Temple and Lehmann bounds for a harmonic trap with a Gaussian plug in the s wave

In the continuum in three dimensions, H = −½∇² + V(r) (ħ = 1, unit mass), with V(r) = r²/2 + e^(−0.5r²). Bound the lowest level E with ℓ = 0, using N-term polynomials in r times r e^(−1.25r) or in r² times r e^(−0.4r²) as reduced radial functions. Errors are relative to the kinetic energy.

Bounds are rounded outwards (lower ones down, upper ones up), and Temple's parameter ρ is rounded down. Errors and the gap come from the printed numbers.

Temple's bound, E ≥ ⟨H⟩ − σ²/(ρ − ⟨H⟩) with σ² = ⟨H²⟩ − ⟨H⟩², follows from (H − E)(H − ρ) ≥ 0. It needs a ρ above ⟨H⟩ and no higher than the rest of this sector's spectrum. Interval arithmetic shows V ≥ 0.441 + 0.4232r². That harmonic potential, a constant plus ½[b²r²] with b = 0.92, adds ½[b(4n + 3)] to that constant for n nodes. It therefore has its second level at 0.441 + ½[0.92·7] ≈ 3.661, so take ρ = 3.661. For reference, node counting gives 2.016246937 < E < 2.016246938, with a kinetic energy near 0.624. The tables give the N-term Ritz upper bound, that state's variance and Temple bound, and Lehmann's lower bound. Brackets give errors from the middle of the node count's interval.

For u = r e^(−1.25r), Hu/u = 1.25/r − 0.78125 + 0.5r² + e^(−0.5r²). ⟨1/r⟩ = 5/4 = 1.25, ⟨r²⟩ = 1.92 and ⟨e^(−0.5r²)⟩ ≈ 0.534547, so ⟨H⟩ ≈ 2.27580. The square is 1.5625/r² − 1.953125/r + 0.6103515625 + 1.25r − 0.78125r² + 0.25r⁴ + 2.5e^(−0.5r²)/r − 1.5625e^(−0.5r²) + r²e^(−0.5r²) + e^(−r²), so ⟨H²⟩ ≈ 4.8828125 − 2.4414063 + 0.6103516 + 1.5000000 − 1.5000000 + 2.3040000 + 2.2331489 − 0.8352302 + 0.4782650 + 0.3697075 ≈ 7.6016 and σ² ≈ 2.422. Temple subtracts 2.422/1.385 ≈ 1.749.
With u normalized and ru added, the matrices of 1, H and H² are S ≈ [[1, 1.2], [1.2, 1.92]], H ≈ [[2.2758, 2.68265], [2.68265, 5.58627]] and G ≈ [[7.60165, 6.50414], [6.50414, 23.8377]]. From the unrounded entries, Ritz's equation is λ² − 7.32799λ + 11.4929 ≈ 0. Lehmann's bound, the best Temple bound in the span, is the root below ρ of det(G − ρH − λ(H − ρS)), here λ² − 16.1596λ + 14.5309 ≈ 0.
N | Ritz | its σ² | its Temple bound | Lehmann
1 | 2.276 (42%) | 2.42 | 0.52 (240%) | 0.52 (240%)
2 | 2.275 (41%) | 2.26 | 0.64 (221%) | 0.95 (171%)
3 | 2.085 (11%) | 0.572 | 1.722 (47%) | 1.850 (27%)
4 | 2.040 (3.8%) | 0.545 | 1.703 (50%) | 1.938 (13%)
6 | 2.0263 (1.6%) | 0.184 | 1.913 (17%) | 1.981 (5.6%)
8 | 2.0183 (0.33%) | 0.1038 | 1.955 (9.8%) | 2.005 (1.8%)
At N = 8 (1.9 s), the Ritz state's innermost 1% of probability carries 81% of σ², and its outermost 1% carries 6%.

For u = r e^(−0.4r²), Hu/u = 1.2 + 0.18r² + e^(−0.5r²). ⟨r²⟩ = 15/8 = 1.875 and ⟨e^(−0.5r²)⟩ = 16√26/169 ≈ 0.4827474, so ⟨H⟩ ≈ 2.0202474. The square is 1.44 + 0.432r² + 0.0324r⁴ + 2.4e^(−0.5r²) + 0.36r²e^(−0.5r²) + e^(−r²), so ⟨H²⟩ ≈ 1.440000 + 0.810000 + 0.189844 + 1.158594 + 0.200526 + 0.296296 ≈ 4.095260 and σ² ≈ 0.013860. Temple subtracts 0.013860/1.6408 ≈ 0.008447.
Adding r²u gives S ≈ [[1, 1.875], [1.875, 5.85938]], H ≈ [[2.02025, 3.8617], [3.8617, 16.4667]] and G ≈ [[4.09526, 8.14918], [8.14918, 51.6589]]. From the unrounded entries, Ritz's equation is λ² − 5.897682λ + 7.831056 ≈ 0. Lehmann's is λ² − 6.395022λ + 8.821425 ≈ 0.
N | Ritz | its σ² | its Temple bound | Lehmann
1 | 2.0203 (0.65%) | 0.0139 | 2.0118 (0.71%) | 2.0118 (0.71%)
2 | 2.0190 (0.44%) | 0.0104 | 2.0126 (0.58%) | 2.0131 (0.50%)
3 | 2.01687 (0.10%) | 0.00343 | 2.0147 (0.25%) | 2.0148 (0.23%)
4 | 2.016319 (0.012%) | 0.000535 | 2.01599 (0.041%) | 2.01600 (0.040%)
6 | 2.01624724 (0.000048%) | 3.53×10⁻⁶ | 2.0162450 (0.00031%) | 2.0162451 (0.00029%)
8 | 2.0162469493 (1.9×10⁻⁶%) | 1.75×10⁻⁷ | 2.016246842 (0.000015%) | 2.016246843 (0.000015%)
At N = 8 (0.1 s), the Ritz state's innermost 1% of probability carries 11% of σ², and its outermost 1% carries 26%. The node count's ρ = 3.83 would take Lehmann's bound to 2.016246853 (0.000014%).

With ρ = 3.661, the tables give at best 2.016246843 ≤ E ≤ 2.0162469493, a gap of 0.000017%.